The mixture A₂B in a two-dimensional trap, with Coulomb forces

Two bosons A of mass 3 and one particle B of mass 1 move in ℝ², each with p²/2m + ½mx² (ħ = ω = 1). A pair at distance r has V = 4/r for AA and V = 2/r for AB. E is the ground-state energy.

Bounds, including those on the pairs' levels, are rounded outwards (lower ones down, upper ones up). The gap and its percentage come from the printed numbers.

The total mass is 6 + 1 = 7. Post's identity makes H − 1 a sum of pair terms ½wp² + ½kr² + V, with k = mm′/7 and w = (m + m′)²/(7mm′). Bazley's projection certifies their levels.
pair | number | k | w | √(wk) | first order | level ≥
AA | 1 | 9/7 | 4/7 | 0.8571 | 0.8571 + 8.6832 | 4.8436
AB | 2 | 3/7 | 16/21 | 0.5714 | 0.5714 + 3.0700 | 2.2801
So E ≥ 1 + 4.8436 + 2 × 2.2801 = 10.4038.

The internal kinetic energy of A₂ can be reshared, since any normalized mix of pᵢ − P/N, pⱼ − P′/N′ and two species' relative momentum is conjugate to r, with P and P′ their total momenta. A share s from N bosons of total mass M gives like pairs w = 4s/M, and n unlike pairs √w = Σ√(s(N − 1)²/Mn) + √((M + M′)²/7MM′n). A gives 0.86 (was 6/7) to AA and 0.14 (was 1/7) to AB (0.31 s to optimize).
pair | w, rounded down | √(wk) | first order | level ≥
AA | 0.86 × 2/3 ≥ 0.57333 | 0.8586 | 0.8586 + 8.6760 | 4.8448
AB | [√(0.14 × 1/12) + √(7/12)]² ≥ 0.75999 | 0.5707 | 0.5707 + 3.0719 | 2.2795
Now E ≥ 1 + 4.8448 + 2 × 2.2795 = 10.4038.

From above take exp(−½Σar²), with a = 0.24 for AA and 0.14 for AB. A pair has ⟨r²⟩ = R and ⟨1/r⟩ = √(π/R), where R is its resistance in a network of conductances a. Modes within A have stiffness 2 × 0.24 + 1 × 0.14 = 0.62. Energies are rounded up.
pair | R | (1/2)a(1/m + 1/m′) | (1/2)kR | ⟨V⟩ | all such pairs
AA | 2/0.62 ≈ 3.2258 | 0.0800 | 2.0738 | 3.9475 | 6.1013
AB | (1/2)/0.62 + 1/0.2800 ≈ 4.378 | 0.0934 | 0.9382 | 1.6943 | 5.4518
With the centre of mass, E ≤ 12.5531.

So 10.4038 ≤ E ≤ 12.5531. The gap 2.1493 is 29% of the trial state's Σ|⟨V⟩| = 7.34, and resharing gained nothing. Gaussians of the unrounded widths overshoot the reshared levels by totals of 1.2654 for AA and 0.8796 for AB, leaving 0.0043 for the trial state's extra kinetic energy and rounding.

Scaling every V gives:
V for AB | A's share to AB | Post | reshared | upper
0.4/r | 0.14 | 5.258 | 5.258 | 5.543
8/r | 0.14 | 22.126 | 22.126 | 29.531